The mixture A₂B in a two-dimensional trap, with Gaussian forces

Two bosons A of mass 3 and one particle B of mass 2 move in ℝ², each with p²/2m + ½mx² (ħ = ω = 1). A pair at distance r has V = −0.5 exp(−r²/4) for AA and V = −1.5 exp(−r²/4) for AB. E is the ground-state energy.

Bounds, including those on the pairs' levels, are rounded outwards (lower ones down, upper ones up). The gap and percentages come from the printed numbers.

The total mass is 6 + 2 = 8. Post's identity makes H − 1 a sum of pair terms ½wp² + ½kr² + V, with k = mm′/8 and w = (m + m′)²/(8mm′). Bazley's projection certifies their levels.
pair | number | k | w | √(wk) | first order | level ≥
AA | 1 | 9/8 | 1/2 | 0.7500 | 0.7500 − 0.4286 | 0.3190
AB | 2 | 3/4 | 25/48 | 0.6250 | 0.6250 − 1.2414 | −0.6465
So E ≥ 1 + 0.3190 − 2 × 0.6465 = 0.0260.

The internal kinetic energy of A₂ can be reshared, since any normalized mix of pᵢ − P/N, pⱼ − P′/N′ and two species' relative momentum is conjugate to r, with P and P′ their total momenta. A share s from N bosons of total mass M gives like pairs w = 4s/M, and n unlike pairs √w = Σ√(s(N − 1)²/Mn) + √((M + M′)²/8MM′n). A gives 0.67 (was 3/4) to AA and 0.33 (was 1/4) to AB (0.19 s to optimize).
pair | w, rounded down | √(wk) | first order | level ≥
AA | 0.67 × 2/3 ≥ 0.44666 | 0.7089 | 0.7089 − 0.4320 | 0.2745
AB | [√(0.33 × 1/12) + √(1/3)]² ≥ 0.55231 | 0.6436 | 0.6436 − 1.2350 | −0.6220
Now E ≥ 1 + 0.2745 − 2 × 0.6220 = 0.0305.

From above take exp(−½Σar²), with a = 1.2 for AA and 0.99 for AB. A pair has ⟨r²⟩ = R and ⟨exp(−r²/4)⟩ = (1 + R/4)^(−1), where R is its resistance in a network of conductances a. Modes within A have stiffness 2 × 1.2 + 1 × 0.99 = 3.39. Energies are rounded up.
pair | R | (1/2)a(1/m + 1/m′) | (1/2)kR | ⟨V⟩ | all such pairs
AA | 2/3.39 ≈ 0.58997 | 0.40000 | 0.33186 | −0.43573 | 0.29613
AB | (1/2)/3.39 + 1/1.980 ≈ 0.65254 | 0.41250 | 0.24471 | −1.28961 | −1.26480
With the centre of mass, E ≤ 0.0314.

So 0.0305 ≤ E ≤ 0.0314. The gap 0.0009 is 0.030% of the trial state's Σ|⟨V⟩| = 3.01, and resharing closed 83% of Post's. Gaussians of the unrounded widths overshoot the reshared levels by totals of 0.0002 for AA and 0.0006 for AB, leaving 0.0001 for the trial state's extra kinetic energy and rounding.

Changing only AB gives:
V for AB | A's share to AB | Post | reshared | upper
1.5 exp(−r²/4) | 0.1 | 4.953 | 4.971 | 4.977
−0.75 exp(−r²/4) | 0.28 | 1.310 | 1.311 | 1.312
−3 exp(−r²/4) | 0.42 | −2.600 | −2.580 | −2.578